Lower bounds from spin-reflection positivity for a wheel with 7 spokes in the attractive Hubbard model

The eight sites have one orbital each, and the 14 bonds are 1–2–…–8, 1–7, 1–8, 2–8, 3–8, 4–8, 5–8 and 6–8. The Hamiltonian is H = −t Σ hᵢⱼ + U Σ nᵢ↑nᵢ↓, where hᵢⱼ = Σσ (c†ᵢσ cⱼσ + h.c.) hops along a bond. Here t = 1 and U = −6, so energies are in units of t.

E(N) is the lowest energy of this finite lattice model with N electrons. We certify E(4) and its even neighbours.

Bounds are rounded outwards (lower ones down, upper ones up), unless marked ≈. Differences and percentages come from the printed numbers.

Every multiplet of 4 electrons has a state with two of each spin. Its amplitudes form a 28×28 matrix W, indexed by the up and down occupations a and b. H acts as L(W) = TW + WT + D∘W, where T is the one-body operator for two spinless fermions, ∘ multiplies entries and D(a, b) = −6a·b. So D is minus a Gram matrix.

Replacing a Hermitian W by |W| can't raise that term and changes no other, so some lowest state has W₀ ⪰ 0 (Lieb). If W ≻ 0 and L(W) ⪰ eW, then E(4) tr(W₀W) = tr(W₀L(W)) ≥ e tr(W₀W). This matrix form of Barta's bound needs only 28×28 factorizations for 784 amplitudes. The one-electron levels are −3.828, −1.247 (twice), 0.445 (twice), 1.802 (twice) and 1.828. W = 1 has L(W) = 2T − 12, so the lowest two give e ≈ 2×(−5.075) − 12 = −22.150. The best determinant found gives −15.08160 and a converged Lanczos vector −16.52864. Errors below are measured from the latter, as shares of the correlation energy between the two, 1.44704.

The matrix exp(−βT) is a number-projected BCS state, and multiplying its entries by exp(−gD), a Gutzwiller factor, keeps it positive. With tr W² = 1 and δ = 10⁻⁷ added to the diagonal, the largest e and the Rayleigh quotient bracket E(4) (a dash is below −100):

β | g = 0 | g = 0.05 | g = 0.1 | g = 0.2 | g = 0.3
0.15 | [−18.8, −15.0] | [−19.5, −14.4] | [−20.0, −13.8] | [−20.9, −13.0] | [−21.4, −12.6]
0.3 | [−18.7, −16.21] | [−17.8, −15.88] | [−18.5, −15.3] | [−19.8, −14.1] | [−20.7, −13.2]
0.4 | [−30, −16.25] | [−17.07, −16.29] | [−17.8, −15.90] | [−19.2, −14.6] | [−20.3, −13.5]
0.7 | [–, −15.4] | [−26.0, −16.28] | [−16.93, −16.480] | [−18.2, −15.61] | [−19.5, −14.3]
1.5 | [–, −14.3] | [−38, −15.57] | [−23.1, −16.25] | [−18.3, −16.03] | [−19.0, −14.7]
3 | [–, −14.0] | [−47, −15.3] | [−29, −16.10] | [−19.9, −16.03] | [−19.0, −14.8]

The best lower bound here, at β = 0.7 and g = 0.1, errs by 28%, and the best upper bound, at the same point, by 3.4%. Lanczos vectors grown from W = 1 needn't be positive, so δ is tuned for their lower bounds.

steps | least eigenvalue of W | δ | E(4) ≥ | error | E(4) ≤ | error
4 | 0.02 | 0.03 | −17.35 | 57% | −16.420 | 7.5%
8 | 0.02 | 0.003 | −16.624 | 6.6% | −16.52786 | 0.054%
12 | 0.03 | 10⁻⁴ | −16.5376 | 0.62% | −16.52863 | 0.00069%

After 28 Lanczos steps, W's eigenvalues begin 0.579, 0.579, 0.260, 0.260 and 0.203. With δ = 10⁻⁷ it proves −16.52865 ≤ E(4) ≤ −16.52864, in <0.01 s. Other sectors go the same way.

N | size of W | free electrons | E(N) ≥ | E(N) ≤ | E(N) − E(N − 2)
2 | 8 | −7.656 | −9.6042 | −9.6041 | –
4 | 28 | −10.150 | −16.5287 | −16.5286 | [−6.9246, −6.9244]
6 | 56 | −12.644 | −23.1233 | −23.1232 | [−6.5947, −6.5945]
8 | 70 | −11.754 | −28.9559 | −28.9558 | [−5.8327, −5.8325]

So at N = 4 the next pair costs 0.3297 to 0.3301 more than the last, against 0.000 for free electrons.